16 free fermions in a polyomino of 13 squares

· · · A ·
B C D E F
· G H I J
K L · M ·

A to M are unit squares. Spinless fermions fill the lowest 16 levels λₙ of the continuum −∇² in their union, which has hard walls. Bound each level and the total energy. Is Weyl's two-term formula a bound?

Bounds are rounded outwards (lower ones down, upper ones up). Gaps and percentages come from the printed numbers.

With area 13, the Li–Yau bound on the sum is 2π×16²/13 ≥ 123.7. Cutting the region into rectangles, and freeing each side that isn't entirely wall, lowers every level. A rectangle's levels are π² times the sum of (half-waves/length)² along x and y:

piece | size | hard on | levels/π²
A | 1×1 | left, right, top | 1 + (1/2)² = 5/4; too high: 1 + (3/2)² = 13/4
B, K | 1×1 | left, bottom, top | (1/2)² + 1 = 5/4; too high: (3/2)² + 1 = 13/4
CGL | 1×3 | bottom, top | 0 + (1/3)² = 1/9; 0 + (2/3)² = 4/9; 0 + 1 = 1; 1 + (1/3)² = 10/9; too high: 1 + (2/3)² = 13/9
DH | 1×2 | bottom, top | 0 + (1/2)² = 1/4; 0 + 1 = 1; 1 + (1/2)² = 5/4; too high: 1 + 1 = 2
EFIJ | 2×2 | right | (1/4)² + 0 = 1/16; (1/4)² + (1/2)² = 5/16; (3/4)² + 0 = 9/16; (3/4)² + (1/2)² = 13/16; (1/4)² + 1 = 17/16; too high: (3/4)² + 1 = 25/16
M | 1×1 | left, right, bottom | 1 + (1/2)² = 5/4; too high: 1 + (3/2)² = 13/4

Hard partitions raise every level:

piece | size | levels/π²
A, B, M | 1×1 | 1 + 1 = 2; too high: 1 + 2² = 5
CDEFGHIJ | 4×2 | (1/4)² + (1/2)² = 5/16; (1/2)² + (1/2)² = 1/2; (3/4)² + (1/2)² = 13/16; (1/4)² + 1 = 17/16; (1/2)² + 1 = 5/4; 1 + (1/2)² = 5/4; (3/4)² + 1 = 25/16; (5/4)² + (1/2)² = 29/16; 1 + 1 = 2; (1/4)² + (3/2)² = 37/16; (1/2)² + (3/2)² = 5/2; (3/2)² + (1/2)² = 5/2; too high: (5/4)² + 1 = 41/16
KL | 2×1 | (1/2)² + 1 = 5/4; 1 + 1 = 2; too high: (3/2)² + 1 = 13/4

Crouzeix–Raviart levels μₙ on triangles of diameter at most h give 1/λₙ ≤ 1/μₙ + (0.1893h)² (Liu). This proves λ₁₉ ≥ 25, which lets the Lehmann–Goerisch method turn 18 piecewise polynomial Ritz functions into lower bounds. Level by level, there are four lower bounds and two upper ones:

n | ≥ cut | ≥ enclosing 5×4 box | ≥ Liu | ≥ Lehmann | ≤ Ritz | ≤ partitioned
1 | 0.61 | 1.01 | 2.64 | 2.67792 | 2.67794 | 3.09
2 | 1.09 | 2.19 | 4.43 | 4.47903 | 4.47905 | 4.94
3 | 2.46 | 2.86 | 7.32 | 7.41113 | 7.41116 | 8.02
4 | 3.08 | 4.04 | 7.91 | 8.07452 | 8.07459 | 10.49
5 | 4.38 | 4.16 | 9.04 | 9.21683 | 9.21690 | 12.34
6 | 5.55 | 5.94 | 10.47 | 10.61838 | 10.61843 | 12.34
7 | 8.01 | 6.02 | 11.57 | 11.73048 | 11.73054 | 12.34
8 | 9.86 | 6.93 | 12.96 | 13.18215 | 13.18223 | 15.43
9 | 9.86 | 7.13 | 13.81 | 14.04494 | 14.04502 | 17.89
10 | 10.48 | 8.78 | 14.68 | 14.91277 | 14.91284 | 19.74
11 | 10.96 | 9.10 | 15.47 | 15.70803 | 15.70810 | 19.74
12 | 12.33 | 10.26 | 17.17 | 17.46669 | 17.46680 | 19.74
13 | 12.33 | 10.48 | 17.76 | 18.06461 | 18.06493 | 19.74
14 | 12.33 | 11.44 | 19.35 | 19.73919 | 19.73922 | 19.74
15 | 12.33 | 11.86 | 20.90 | 21.33265 | 21.33320 | 22.83
16 | 12.33 | 12.33 | 22.15 | 22.64306 | 22.64591 | 24.68

Below, bracketing sums the cut and partitioned columns, and the finer Liu row and the last row sum theirs. The other rows are separate runs. Rows with a polynomial degree use Lehmann–Goerisch and Ritz, on meshes that are plain or graded towards the re-entrant corners. Liu's totals are compared with the last upper bound.

method | size | total ≥ | total ≤ | gap/upper | time
bracketing | 7 and 5 pieces | 127 | 244 | 48% | –
Liu, h = 0.50 | 290 edges | 168.9 | – | 20% | 40 ms
Liu, h = 0.13 | 4904 edges | 207.6 | – | 1.8% | 0.6 s
degree 2 | 83 functions | no bound, as Ritz value 18 is 28.67 | 233.1 | – | 6 ms
degree 3 | 202 functions | 198 | 213 | 7.0% | 30 ms
degree 3, graded | 916 functions | 207.9 | 211.7 | 1.8% | 90 ms
degree 5, graded | 4656 functions | 211.3023 | 211.3069 | 0.0022% | 0.6 s

With perimeter 22, Weyl's (13λ − 22√λ)/(4π) = n − 1/2 gives 3.77, 5.37, 6.84, 8.24, 9.59, 10.9, 12.2, 13.5, 14.7, 15.9, 17.2, 18.4, 19.6, 20.8, 21.9, 23.1. It is over 0.6% too high for n = 1, 2, 4, 5, 6, 7, 8, 9, 10, 11, 12, 13, 14, 15 and 16 and over 0.6% too low for n = 3, so it bounds the levels from neither side. Its total is 222.